Temple and Schur bounds for V₅ as a 5-site fragment of the honeycomb lattice

All 5 sites are V⁴⁺ (s = 1/2). H = Σ J Sᵢ·Sⱼ over 4 bonds (model values, cm⁻¹):
J = 250 on 1–3
J = 200 on 2–4
J = 180 on 3–5
J = 170 on 3–4
Bound E(S), the lowest energy of total spin S, and find the ground state's spin.

Bounds are rounded outwards (lower ones down, upper ones up), and the squared elements w and the terms of Schur's sum are rounded up. Errors and differences come from the printed numbers.

With S(…) summing spins, H is H₀ = 180 S(1,5)·S₃ + 200 S₂·S₄ plus V = 70 S₁·S₃ + 170 S₃·S₄. If S(1,5), S(1,3,5) and S(2,4) have spins a, b and c, H₀ has Kambe's levels ε = −90 a(a+1) + 90 b(b+1) + 100 c(c+1) − 217.5. Piece by piece,
  70 S₃·S(1,4) ≥ −70×(1/2)×(1 + 1) = −70
  100 S₃·S₄ ≥ −100×(1/2)×(1/2 + 1) = −75
Pairs in several pieces get their full J: 100 + 70 = 170 on 3–4. So V ≥ −70 − 75 = −145.

By Weyl, a sector's nth level is at least its nth ε − 145; ρ is this bound for n = 2. Its first Kambe state has ⟨H⟩ = η ≥ E, where each bond of V adds J × projection factors × the dot product of the groups it joins. V's squared elements w to other states follow from 6j symbols, and only nonzero ones are listed. Temple gives E ≥ η − Σw/(ρ − η) if η < ρ. The Schur complement gives E ≥ L if L < ρ and Σ w/(ε − 145 − L) ≤ η − L.

S = 1/2, 5 multiplets: (a, b, c) = (1, 1/2, 0) at ε = −330, (0, 1/2, 0) at −150, (1, 1/2, 1) at −130, (0, 1/2, 1) at 50, …
  η = −330 + 70×(1/2)×(−1) + 0 = −365, and ρ = −295.
  To (0, 1/2, 0) at −150: w = 70²×3/16 = 918.75
  To (1, 1/2, 1) at −130: w = 170²×1/48 < 602.1
  To (1, 3/2, 1) at 140: w = 170²×1/6 < 4817
  Temple: E ≥ −365 − 6337.85/70 ≥ −455.6.
  Schur: L = −392.1 works, as 918.75/97.1 + 602.1/117.1 + 4817/387.1 ≤ 9.47 + 5.15 + 12.45 = 27.07 ≤ 27.1.

S = 3/2, 4 multiplets: (a, b, c) = (1, 1/2, 1) at ε = −130, (1, 3/2, 0) at −60, (0, 1/2, 1) at 50, (1, 3/2, 1) at 140.
  η = −130 + 70×(1/2)×(−1) + 170×(−1/3)×(1/2)×(1/2) = −1075/6, between −179.17 and −179.16, and ρ = −205.
  To (1, 3/2, 0) at −60: w = 170²×1/12 < 2409
  To (0, 1/2, 1) at 50: w = 70²×3/16 = 918.75
  To (1, 3/2, 1) at 140: w = 170²×5/36 < 4014
  Temple fails, as η ≥ ρ.
  Schur: L = −252.3 works, as 2409/47.3 + 918.75/157.3 + 4014/247.3 ≤ 50.94 + 5.85 + 16.24 = 73.03 ≤ 73.13.

Diagonalization certifies −383.12 ≤ E(1/2) ≤ −383.11. Errors from that upper end, relative to η − E ≈ −365 + 383.11 = 18.11, with Schur and Ritz keeping the lowest Kambe states exactly:
  Weyl: ≥ −475 (507%)
  Temple: ≥ −455.6 (400%)
  1 state: ≥ −392.1 (50%), ≤ −365 (100%)
  2 states: ≥ −387.2 (23%), ≤ −369.1 (77%)
  3 states: ≥ −385.8 (15%), ≤ −371.7 (63%)
  4 states: ≥ −385.8 (15%), ≤ −371.8 (62%)
With the true second level, about −188.9, in place of ρ, Temple's formula would give −365 − 6337.85/176.1 ≈ −401.0, an error of 98.8%.

For other spins Weyl gives E(5/2) ≥ −5 from (1, 3/2, 1). So S = 1/2 is lowest, by between −252.3 + 383.11 = 130.81 and −179.16 + 383.12 = 203.96 cm⁻¹.